Exact dimer ground states of a spin-(½, ½, 1) chain with one dimer and a lone spin per cell

Each cell n ∈ ℤ has spins aₙ, bₙ and cₙ of lengths ½, ½ and 1 (ħ = 1), in that order. With Tₙ = aₙ + bₙ,

H = D + λV, D = Σₙ 0.5 Tₙ², V = Σₙ [bₙ·Tₙ₊₁ − cₙ·Tₙ₊₁ + aₙ₊₁·Tₙ].

Singlets on these dimers have energy 0. Bracket the range −λ₋ ≤ λ ≤ λ₊ in which no state is lower.

Bounds are rounded outwards (lower ones down, upper ones up), but values after ≈ are rounded to the nearest. Percentages come from the printed bounds.

If C is a spin, or a sum of spins, outside a dimer of total spin T, and has length at most ℓ, then −r T²/2 ≤ C·T ≤ ℓ T²/2, with r = 1 for ℓ = ½ and ℓ + 1 otherwise, the triplet being the worst case. H ≥ 0 as long as each dimer's term in D pays for its terms in λV.

For λ > 0, the terms of V, grouped by dimer, obey (bₙ₋₁ + aₙ₊₁)·Tₙ − cₙ₋₁·Tₙ ≥ −(2 + 1) Tₙ²/2, so λ₊ ≥ 1/3. H is also the sum of the translates of

0.5 T₂² + λ[b₁·T₂ − c₁·T₂ + a₃·T₂],

which on b₁…a₃ first turns negative at |λ| = 0.37796 for total spin 0, 0.37796 for 1, 0.37796 for 2 and 0.5774 for 3 (and no sooner for any other), so λ₊ ≥ 0.377.

Any state with ⟨λV⟩ < 0 wins once |λ| > ⟨D⟩/|⟨V⟩|. Trial states that gained little or nothing are left out. As a product state that repeats every two cells, couple b₁ + a₃ (spin 1) with a₂ to total spin ½, pointing up, so that, for example, ⟨b₁·a₂⟩ = −1/2, ⟨bᶻ₁⟩ = 1/3 and ⟨aᶻ₂⟩ = −1/6; point c₂ up and c₁, b₂ down. Per cell this has ⟨D⟩ = 61/72 and ⟨V⟩ = −16/9, so λ₊ ≤ 61/128 ≈ 0.4766. The best state of a finite run, with singlets and unpolarized lone spins elsewhere, gives λ₊ ≤ 0.4719 on c₁…b₄ (total spin 0) and 0.4531 on a₁…b₄ (2). Matrix-product states of bond dimension χ give λ₊ ≤ 0.8952/2.2935 ≤ 0.3904 (χ = 4), 0.8172/2.1332 ≤ 0.3831 (χ = 8) and 0.8076/2.1146 ≤ 0.382 (χ = 16). Sharing each term among its copies in a cluster, equally or optimally, gives these lower bounds on λ₊:

best cluster tried of each length | equal shares | optimized | short of 0.382 by | time
a₁…b₂ | 0.333 | 0.353 | 7.6% | 0.02 s
b₁…a₃ | 0.3779 | 0.3779 | 1.1% | 0.02 s
b₁…b₃ | 0.353 | 0.3779 | 1.1% | 0.04 s
b₁…c₃ | 0.353 | 0.3779 | 1.1% | 0.07 s
b₁…a₄ | 0.3780 | 0.3780 | 1.0% | 0.2 s
b₁…b₄ | 0.360 | 0.3785 | 0.92% | 1 s
a₁…b₄ | 0.339 | 0.3785 | 0.92% | 7 s

So 0.3785 ≤ λ₊ ≤ 0.382. The lower bound comes from the row b₁…b₄, and the upper from the state with χ = 16, by separate certificates that are not printed.

For λ < 0, the terms of −V, grouped by dimer, obey cₙ₋₁·Tₙ − (bₙ₋₁ + aₙ₊₁)·Tₙ ≥ −(2 + 1) Tₙ²/2, so λ₋ ≥ 1/3. H is also the sum of the translates of

0.5 T₂² + λ[b₁·T₂ − c₁·T₂ + a₃·T₂],

which on b₁…a₃ first turns negative at |λ| = 0.37796 for total spin 0, 0.37796 for 1, 0.37796 for 2 and 0.5774 for 3 (and no sooner for any other), so λ₋ ≥ 0.377.

As a product state that repeats every cell, couple c₁ with a₂ to total spin ½, pointing up, so that ⟨c₁·a₂⟩ = −1, ⟨cᶻ₁⟩ = 2/3 and ⟨aᶻ₂⟩ = −1/6; point b₁ down. Per cell this has ⟨D⟩ = 5/6 and ⟨V⟩ = 16/9, so λ₋ ≤ 15/32 ≈ 0.4688. Finite runs give λ₋ ≤ 0.4385 on c₁…b₃ (total spin 0), 0.4276 on a₁…b₃ (0), 0.4187 on c₁…b₄ (0) and 0.4128 on a₁…b₄ (0). Matrix-product states give λ₋ ≤ 0.9582/2.4082 ≤ 0.3979 (χ = 4), 0.9373/2.3883 ≤ 0.3925 (χ = 8) and 0.9164/2.3489 ≤ 0.3902 (χ = 16). Clusters give these lower bounds on λ₋:

best cluster tried of each length | equal shares | optimized | short of 0.3902 by | time
a₁…b₂ | 0.235 | 0.361 | 7.5% | 0.02 s
b₁…a₃ | 0.3779 | 0.3779 | 3.2% | 0.02 s
b₁…b₃ | 0.360 | 0.3779 | 3.2% | 0.05 s
a₁…b₃ | 0.285 | 0.378 | 3.1% | 0.08 s
b₁…a₄ | 0.3808 | 0.3810 | 2.4% | 0.2 s
b₁…b₄ | 0.369 | 0.3829 | 1.9% | 2 s
a₁…b₄ | 0.309 | 0.3840 | 1.6% | 7 s

So 0.384 ≤ λ₋ ≤ 0.3902. The lower bound comes from the row a₁…b₄, and the upper from the state with χ = 16, by separate certificates that are not printed.